The transverse-field Ising model on a 10-site fragment of the triangular lattice, at Γ = 2

With Pauli matrices on 10 sites, H = C − Γ Σ Xᵢ and C = Σ J ZᵢZⱼ over 13 bonds:
J = 2 on 5–6
J = 1 on 1–2, 9–10
J = −1 on 1–3, 2–3, 3–5, 3–6, 4–5, 5–8, 6–7, 6–8, 8–9, 8–10
Bound the lowest energy E₀.

Bounds are rounded outwards (lower ones down, upper ones up), and the values g(b) are rounded down before they are summed. Errors come from the printed bounds.

C is least, −6, in 90 configurations, such as all up, which frustrates 1–2, 5–6, 9–10. So −6 − 10×2 = −26 ≤ E₀ ≤ −20, the energy with every X = 1. Give each site half of its bonds' energy, of size at most ½Σ|J|. Xᵢ anticommutes with that, so E₀ ≥ −2×√(2² + 0.5²) − 4×√(2² + 1²) − 2×√(2² + 2²) − 2×√(2² + 2.5²) ≥ −25.128. That ignores frustration. Sharing out only 0.55C, and bounding the rest by C's minimum, E₀ ≥ −0.45×6 − 2×√(2² + 0.275²) − 4×√(2² + 0.55²) − 2×√(2² + 1.1²) − 2×√(2² + 1.375²) ≥ −24.454.

No off-diagonal element is positive, so E₀ ≥ min Hψ/ψ over configurations, for any ψ > 0 (Barta). Take ψ = r^(C/2) with r = 0.821. If flipping site i raises C by 2bᵢ, then Hψ/ψ = Σ g(bᵢ) with g(b) = −b/2 − 2×0.821ᵇ, which is at least −3.247 at b = 5, −2.909 at 4, −2.607 at 3, −2.349 at 2, −2.142 at 1, −2 at 0, −1.937 at −1, −1.968 at −2, −2.115 at −3, −2.403 at −4, −2.862 at −5. The worst configuration at each value of C:
C | configurations | down spins of the worst | Hψ/ψ
−6 | 90 | {} | 2g(4) + 4g(1) + 4g(0) ≥ −22.386
−4 | 180 | {4} | 2g(4) + 2g(1) + 4g(0) + 2g(−1) ≥ −21.976
−2 | 186 | {1,2,4,5} | g(5) + g(2) + 3g(1) + 2g(0) + 3g(−2) ≥ −21.926
0 | 192 | {1,2,5} | g(5) + g(2) + g(1) + 2g(0) + 2g(−1) + 3g(−2) ≥ −21.516
2 | 148 | {3,4,5,8} | g(5) + 3g(1) + 6g(−2) ≥ −21.481
4 | 104 | {1,4,5,6,9} | 2g(2) + g(1) + 2g(0) + g(−1) + 2g(−2) + g(−3) + g(−5) ≥ −21.69
6 | 68 | {1,5,6,9} | 2g(2) + 2g(0) + 2g(−1) + 2g(−2) + 2g(−5) ≥ −22.232
8 | 32 | {1,3,4,8} | g(2) + g(1) + g(0) + g(−1) + 3g(−2) + g(−3) + g(−4) + g(−5) ≥ −21.712
10 | 18 | {1,3,4,7,8} | g(2) + g(0) + 2g(−1) + 3g(−2) + g(−4) + 2g(−5) ≥ −22.254
12 | 4 | {3,4,8} | g(1) + g(−1) + 4g(−2) + g(−3) + 2g(−4) + g(−5) ≥ −21.734
14 | 2 | {3,4,7,8} | 2g(−1) + 4g(−2) + 2g(−4) + 2g(−5) ≥ −22.276
So Barta's bound is E₀ ≥ −22.386.

The eigenvector certifies −21.56395 ≤ E₀ ≤ −21.56394. It has mean X ≈ 0.94, and weight ≈ 0.27 on the 90 minima of C. Optimized Barta and Rayleigh bounds, with sizes counted after symmetry, and errors from that upper end relative to the 1.56394 that it gains below −20:
  log ψ ∝ C (1 parameter): −22.374 (52%) and −21.541 (1.5%)
  a weight per bond (5 parameters): −22.082 (33%) and −21.548 (1.0%)
  + ZᵢZⱼ at distance 2 (9 parameters): −21.710 (9.3%) and −21.5628 (0.073%)
  + all ZᵢZⱼ (13 parameters): −21.672 (6.9%) and −21.56340 (0.035%)
  + any function of each bᵢ (18 parameters): −21.588 (1.5%) and −21.56389 (<0.01%)
Minimizing ⟨H⟩ subject only to ⟨O†O⟩ ≥ 0 needs no enumeration. It gives −21.648 (5.4%; 43 moments) with O spanned by 1 and single Paulis, −21.648 (5.4%; 79 moments) with bond ZZ too and −21.56475 (0.052%; 354 moments, 0.4 s) with all bond strings.

The two simple lower bounds at other fields, each retuned, with wC shared out among the sites and the rest bounded by C's minimum:
Γ | w | anticommutation ≥ | r | Barta ≥ | E₀ ≤
0.25 | 0.05 | −8.32 | 0.55 | −7.60 | −7.18
1 | 0.3 | −15.24 | 0.727 | −13.47 | −12.56
3 | 0.85 | −33.69 | 0.867 | −31.80 | −31.12
10 | 1 | −101.24 | 0.9532 | −100.65 | −100.37